Casimir bounds for spins 1/2 on a polyhedron of 10 triangles and 6 quadrilaterals

All 13 sites have spin s = 1/2. H = Σ J Sᵢ·Sⱼ over 27 bonds:
J = 1 on the path 1–2–…–13, 1–4, 1–11, 2–5, 2–9, 2–10, 3–5, 4–12, 4–13, 5–7, 6–8, 6–13, 7–9, 8–13, 9–11, 11–13
Bound E₀, the lowest of its 8192 energies, by splitting H into solvable pieces.

Bounds are rounded outwards (lower ones down, upper ones up). Gaps, the slack and its shares come from the printed numbers.

If H is a sum of pieces, E₀ is at least the sum of their lowest eigenvalues. S(A) sums the spins on the sites A, so S(A)² = Σ s(s+1) + 2Σ Sᵢ·Sⱼ. Two such spins of sizes a and b, coupled to c (written a ⊗ b → c), have S(A)·S(B) = [c(c+1) − a(a+1) − b(b+1)]/2. Images are under the 6 symmetries generated by (3 10)(4 11)(5 9)(6 8) and (2 4)(6 7)(9 13)(10 12).

Minimizing each bond, E₀ ≥ −27×(1/2)×(1/2 + 1) = −20.25. That would need S₂·S(1,3,5,9,10) = −5×0.75 = −3.75, below its minimum −1.75.

A star is a site with some of its neighbours. A linear program shares the couplings among stars:
  0.5 S₂·S(1,3,5,9,10) ≥ −0.5×(1/2)×(5/2 + 1) = −0.875; likewise S₄·S(1,3,5,12,13) and S₁₁·S(1,9,10,12,13)
  0.5 S₅·S(2,3,4,6,7) ≥ −0.5×(1/2)×(5/2 + 1) = −0.875; likewise S₉·S(2,7,8,10,11) and S₁₃·S(4,6,8,11,12)
  0.5 S₆·S(5,7,8,13) ≥ −0.5×(1/2)×(2 + 1) = −0.75; likewise S₇·S(5,6,8,9) and S₈·S(6,7,9,13)
  0.5 S₁·S(2,4,11) ≥ −0.5×(1/2)×(3/2 + 1) = −0.625
  0.5 S₃·S(2,4,5) ≥ −0.5×(1/2)×(3/2 + 1) = −0.625; likewise S₁₀·S(2,9,11) and S₁₂·S(4,11,13)
Pairs in several pieces get their full J: 2×0.5 = 1 on 1–2, 2–3, 2–5, 3–5, 5–6, 6–7 (and pairs equivalent by symmetry). So E₀ ≥ −3×0.875 − 3×0.875 − 3×0.75 − 0.625 − 3×0.625 = −10. No weights do better: ⟨Sᵢ·Sⱼ⟩ = −5/12 on 1–2; −1/3 on 2–3, 2–5; −7/12 on 3–5; −0.25 on 5–6; −0.5 on 6–7 (and images) obeys all such inequalities at this energy. But it makes S(6,7,8)² = 2.25 + 2×(−3×0.5) = −0.75, below its minimum 0.75.

Adding triangles:
  0.5 S₂·S(1,3,5,9,10) ≥ −0.5×(1/2)×(5/2 + 1) = −0.875; likewise S₄·S(1,3,5,12,13) and S₁₁·S(1,9,10,12,13)
  0.5 S₁·S(2,4,11) ≥ −0.5×(1/2)×(3/2 + 1) = −0.625
  0.25 S(2,3,5)² ≥ 0.25×(1/2)×(3/2) = 0.1875; likewise S(2,9,10)², S(3,4,5)², S(4,12,13)², S(9,10,11)² and S(11,12,13)²
  0.5 S(5,6,7)² ≥ 0.5×(1/2)×(3/2) = 0.375; likewise S(6,8,13)² and S(7,8,9)²
Pairs in several pieces get their full J: 2×0.5 = 1 on 1–2, 2–3, 2–5, 3–5 (and pairs equivalent by symmetry). Subtract the squares' s(s+1) terms, 9×0.75 = 6.75. So E₀ ≥ −3×0.875 − 0.625 + 6×0.1875 + 3×0.375 − 6.75 = −7.75. Bicliques such as S(2,4)·S(1,3,5) gain nothing.

S(A)², S(B)² and S(A)·S(B) commute, so mixed pieces are solvable too, bonded or not:
  −(81/500) S₁·S(2,3,5,9,10) + (27/1000) S(2,3,5,9,10)² is least at 1/2 ⊗ 3/2 → 2: −(81/500)×(3/4) + (27/1000)×(15/4) = −81/4000 [3 images]
  (403/500) S₂·S(1,3,5,9,10) + (81/1000) S(1,3,5,9,10)² is least at 1/2 ⊗ 3/2 → 1: (403/500)×(−5/4) + (81/1000)×(15/4) = −563/800 [3 images]
  (9/250) S(3,5)·S(2,4,6) + (9/200) S(3,5)² is least at 1 ⊗ 3/2 → 1/2: (9/250)×(−5/2) + (9/200)×2 = 0 [6 images]
  −(27/250) S(3,5)·S(6,12,13) + (27/1000) S(3,5)² + (9/250) S(6,12,13)² is least at 1 ⊗ 3/2 → 5/2: −(27/250)×(3/2) + (27/1000)×2 + (9/250)×(15/4) = 27/1000 [6 images]
  (89/250) S₁·S(2,4,11) ≥ −(89/250)×(1/2)×(3/2 + 1) = −89/200
  (17/500) S(2,3,5)² ≥ (17/500)×(1/2)×(3/2) = 51/2000; likewise S(2,9,10)², S(3,4,5)², S(4,12,13)², S(9,10,11)² and S(11,12,13)²
  (1/2) S(5,6,7)² ≥ (1/2)×(1/2)×(3/2) = 3/8; likewise S(6,8,13)² and S(7,8,9)²
Pairs in several pieces get their full J: 403/500 + 89/250 − 81/500 = 1 on 1–2; 2×81/500 − 2×81/500 = 0 on 1–3, 1–5; 403/500 + 17/250 + 27/500 + 2×9/250 = 1 on 2–3, 2–5; 2×81/500 + 2×9/100 + 2×9/125 + 2×17/250 + 4×27/500 = 1 on 3–5; 9/125 + 9/250 − 27/250 = 0 on 3–6; 81/500 + 27/500 − 2×27/250 = 0 on 3–9, 3–10, 5–9; 1 + 9/125 + 9/250 − 27/250 = 1 on 5–6 (and pairs equivalent by symmetry). Subtract the squares' s(s+1) terms, (2061/250)×(3/4) = 6183/1000. So E₀ ≥ −3×81/4000 − 3×563/800 + 6×27/1000 − 89/200 + 6×51/2000 + 3×3/8 − 6183/1000 = −184/25.

Any state's mean energy bounds E₀ from above. A collinear state with 2, 4, 6, 7, 11 down frustrates 3–5, 6–7, 8–9, 8–13, 9–10, 12–13 and gives −21×0.25 + 6×0.25 = −3.75. In a coupled state Sᵢ acts as gᵢS(A) (projection theorem), with g = 1 at first. Joining A to B adds the energy K times the product S(A)·S(B), where K = Σ J gᵢgⱼ over the bonds between them:
  Align S(1,3) to 1: g = 1/2.
  Align S(4,11) to 1: g = 1/2.
  Align S(5,13) to 1: g = 1/2.
  S₇ with S₈, 1/2 ⊗ 1/2 → 0: product (0 − 0.75 − 0.75)/2 = −0.75, K = 1, energy −0.75.
  S₉ with S₁₀, 1/2 ⊗ 1/2 → 0: product (0 − 0.75 − 0.75)/2 = −0.75, K = 1, energy −0.75.
  S(5,13) with S₆, 1 ⊗ 1/2 → 1/2: product (0.75 − 2 − 0.75)/2 = −1, K = 2×1×(1/2) = 1, energy −1; g scales by (2 − 1)/0.75 = 4/3 and −1/3.
  S(1,3) with S(5,6,13), 1 ⊗ 1/2 → 3/2: product (3.75 − 2 − 0.75)/2 = 0.5, K = 1×(1/2)×(2/3) = 1/3, energy 1/6; g scales by (2 + 0.5)/3.75 = 2/3 and 1/3.
  S(1,3,5,6,13) with S₂, 3/2 ⊗ 1/2 → 1: product (2 − 3.75 − 0.75)/2 = −1.25, K = 2×1×(1/3) + 1×(2/9) = 8/9, energy −10/9; g scales by (3.75 − 1.25)/2 = 5/4 and −1/4.
  S(1,2,3,5,6,13) with S₁₂, 1 ⊗ 1/2 → 3/2: product (3.75 − 2 − 0.75)/2 = 0.5, K = 1×(5/18) = 5/18, energy 5/36; g scales by (2 + 0.5)/3.75 = 2/3 and 1/3.
  S(1,2,3,5,6,12,13) with S(4,11), 3/2 ⊗ 1 → 1/2: product (0.75 − 3.75 − 2)/2 = −2.5, K = 3×1×(5/18)×(1/2) + 3×1×(5/27)×(1/2) + 2×1×(1/3)×(1/2) = 37/36, energy −185/72.
So E₀ ≤ −2×0.75 − 1 + 1/6 − 10/9 + 5/36 − 185/72 = −5.875, with S = 1/2 carried by S(1…6,11,12,13).

method | certified E₀ | relative gap to −6.3630
27 bonds | ≥ −20.2500 | 218%
+ 205 stars | ≥ −10.0000 | 57%
+ 10 triangles | ≥ −7.7500 | 22%
+ 18 bicliques | ≥ −7.7500 | 22%
28 pieces as above | ≥ −7.3600 | 16%
best mixed pieces found on pairs, ≤ 6 connected sites, stars or bicliques (0.1 s) | ≥ −7.3572 | 16%
SDP, ⟨O†O⟩ ≥ 0 for O linear in the spins (20 moments, <0.1 s) | ≥ −12.1495 | 91%
SDP, O quadratic (414 moments, 0.2 s) | ≥ −6.7309 | 5.8%
collinear | ≤ −3.7500 | 41%
coupled | ≤ −5.8750 | 7.7%
diagonalization (blocks ≤ 572, 0.1 s) | −6.3631 to −6.3630 | 0

Uncertified ⟨Sᵢ·Sⱼ⟩, averaged over images, in the ground state (coupled state in brackets): −0.360 (−0.370) on 1–2, −0.363 (−0.266) on 2–3, −0.220 (−0.162) on 2–5, 0.096 (−0.148) on 3–5, −0.405 (−0.167) on 5–6, 0.121 (−0.250) on 6–7. The last split's slack, −6.363 + 7.36 = 0.997, divides among its pieces by how far their means in that state (from unrounded correlations) exceed their minima:
piece | mean | minimum | share with images
−0.108 S(3,5)·S(6,12,13) + 0.027 S(3,5)² + 0.036 S(6,12,13)² | 0.085 | 0.027 | 35%
0.5 S(5,6,7)² | 0.436 | 0.375 | 18%
0.034 S(2,3,5)² | 0.043 | 0.0255 | 11%
−0.162 S₁·S(2,3,5,9,10) + 0.027 S(2,3,5,9,10)² | 0.014 | −81/4000 | 10%
0.806 S₂·S(1,3,5,9,10) + 0.081 S(1,3,5,9,10)² | −0.670 | −563/800 | 10%
0.036 S(3,5)·S(2,4,6) + 0.045 S(3,5)² | 0.016 | 0 | 10%
0.356 S₁·S(2,4,11) | −0.385 | −0.445 | 6%

Diagonalization finds S = 1/2 for the ground state. It puts other total spins, led by 3/2, above −6.2308, so at least 0.1322 higher.